A wire network of six cells at flux 1/8 per square

· 1 2 ·
3 4 4 4
5 4 4 ·
6 4 4 ·

Equal digits mark the unit squares of one cell, and thin wires follow the cells' outlines. With f = 1/8 flux quanta per square, bound the lowest eigenvalue λ of (−i d/ds − a)², where a is the vector potential along a wire and junctions are Kirchhoff. In a superconductor, λ sets the Little–Parks shift of Tc.

Bounds are rounded outwards (lower ones down, upper ones up). Percentages come from the printed bounds.

From the picture's lower left corner, the junctions are at A(2, 4), B(1, 3), C(2, 3), D(3, 3), E(0, 2), F(1, 2), G(0, 1), H(1, 1), I(1, 0). A ring of length P whose flux is δ from an integer costs at least (2πδ/P)². Share out each wire's kinetic energy among rings:

cells enclosed | wires | P | flux | level | share | share×level ≥
1 | AB AC BC | 4 | 1/8 | π²/256 | 3/10 | 0.0115
2 | AC AD CD | 4 | 1/8 | π²/256 | 3/10 | 0.0115
3 | BE BF EF | 4 | 1/8 | π²/256 | 3/10 | 0.0115
4 | BC BF CD DI FH HI | 12 | 7/8 | π²/2304 | 2/5 | 0.0017
5 | EF EG FH GH | 4 | 1/8 | π²/256 | 3/10 | 0.0115
6 | GH GI HI | 4 | 1/8 | π²/256 | 3/10 | 0.0115
1, 2 | AB AD BC CD | 6 | 1/4 | π²/144 | 1/5 | 0.0137
3, 5, 6 | BE BF EG FH GI HI | 8 | 3/8 | 9π²/1024 | 1/10 | 0.0086
3, 4, 5, 6 | BC BE CD DI EG GI | 14 | 5/4 | π²/784 | 1/10 | 0.0012
1, 2, 3, 4, 5, 6 | AB AD BE DI EG GI | 16 | 3/2 | π²/256 | 1/2 | 0.0192

No wire's shares may exceed 1 in all, and each wire collects share×level from every ring through it. The phase θ is for later.

wire | cells beside it | ℓ | θ = 2πf∫x dy | share used | cost per probability
AB | 1 | 2 | −π/4 | 1 | 0.0115 + 0.0137 + 0.0192 = 0.0444
AC | 1, 2 | 1 | −π/2 | 3/5 | 0.0115 + 0.0115 = 0.0230
AD | 2 | 2 | −3π/4 | 1 | 0.0115 + 0.0137 + 0.0192 = 0.0444
BC | 1, 4 | 1 | 0 | 1 | 0.0115 + 0.0017 + 0.0137 + 0.0012 = 0.0281
BE | 3 | 2 | 0 | 1 | 0.0115 + 0.0086 + 0.0012 + 0.0192 = 0.0405
BF | 3, 4 | 1 | −π/4 | 4/5 | 0.0115 + 0.0017 + 0.0086 = 0.0218
CD | 2, 4 | 1 | 0 | 1 | 0.0115 + 0.0017 + 0.0137 + 0.0012 = 0.0281
DI | 4 | 7 | −5π/2 | 1 | 0.0017 + 0.0012 + 0.0192 = 0.0221
EF | 3, 5 | 1 | 0 | 3/5 | 0.0115 + 0.0115 = 0.0230
EG | 5 | 1 | 0 | 1 | 0.0115 + 0.0086 + 0.0012 + 0.0192 = 0.0405
FH | 4, 5 | 1 | −π/4 | 4/5 | 0.0017 + 0.0115 + 0.0086 = 0.0218
GH | 5, 6 | 1 | 0 | 3/5 | 0.0115 + 0.0115 = 0.0230
GI | 6 | 2 | 0 | 1 | 0.0115 + 0.0086 + 0.0012 + 0.0192 = 0.0405
HI | 4, 6 | 1 | −π/4 | 4/5 | 0.0017 + 0.0115 + 0.0086 = 0.0218

The cheapest wire bounds the whole, so λ ≥ 0.0218, set by BF, FH and HI. From above, London's trial state has constant modulus. If its phase winds (0, 0, 0, 1, 0, 0) times around the cells, its loop currents 2πj obey Kirchhoff's equations, with lengths as resistances and winding − flux as the source:

4j₁ − j₂ − j₄ = −1/8
−j₁ + 4j₂ − j₄ = −1/8
4j₃ − j₄ − j₅ = −1/8
−j₁ − j₂ − j₃ + 12j₄ − j₅ − j₆ = 1 − 7/8
−j₃ − j₄ + 4j₅ − j₆ = −1/8
−j₄ − j₅ + 4j₆ = −1/8

Thus j ≈ (−0.04498, −0.04498, −0.04819, −0.00993, −0.05783, −0.04819), and Σj×(right side) ≈ 0.02928. Times 4π², over the total length 24, this gives λ ≤ 0.04817. The windings (0, 0, 0, 2, 0, 0) give the next-lowest value, 0.1770.

Solving on each wire gives an exact count. The levels below k² number Σ⌊kℓ/π⌋ plus the negative pivots of the Hermitian matrix with diagonal Σ cot kℓ and off-diagonals −Σexp(iθ)/sin kℓ.

Here every kℓ is below π, so only the pivots count.

k | pivots, A to I | count
0.2086 | 9.24, 13.3, 9.11, 2.57, 10.9, 7.73, 8.64, 7.08, 0.0015 | 0
0.2087 | 9.23, 13.3, 9.10, 2.56, 10.9, 7.73, 8.63, 7.07, −0.0035 | 1

The count gives 0.043513 ≤ λ ≤ 0.043556. The rings reach 50% of that upper bound, and London's exceeds it by 11%.

The three methods at this and other fields:

flux f | rings' bound, best shares | λ | London's bound | windings
1/12 | 0.0154 | 0.0317 to 0.0318 | 0.0321 | (0, 0, 0, 1, 0, 0)
1/8 | 0.0235 | 0.043513 to 0.043556 | 0.0482 | (0, 0, 0, 1, 0, 0)
1/6 | 0.0497 | 0.0909 to 0.0910 | 0.119 | (0, 0, 0, 1, 0, 0)
1/4 | 0.0471 | 0.102 to 0.103 | 0.193 | (0, 0, 0, 2, 0, 0)
1/3 | 0.0287 | 0.115 to 0.116 | 0.332 | (0, 0, 0, 3, 0, 0)
5/12 | 0.0265 | 0.117 to 0.118 | 0.383 | (0, 1, 0, 3, 1, 0)
1/2 | 0.0646 | 0.120 to 0.121 | 0.421 | (0, 1, 0, 4, 1, 0)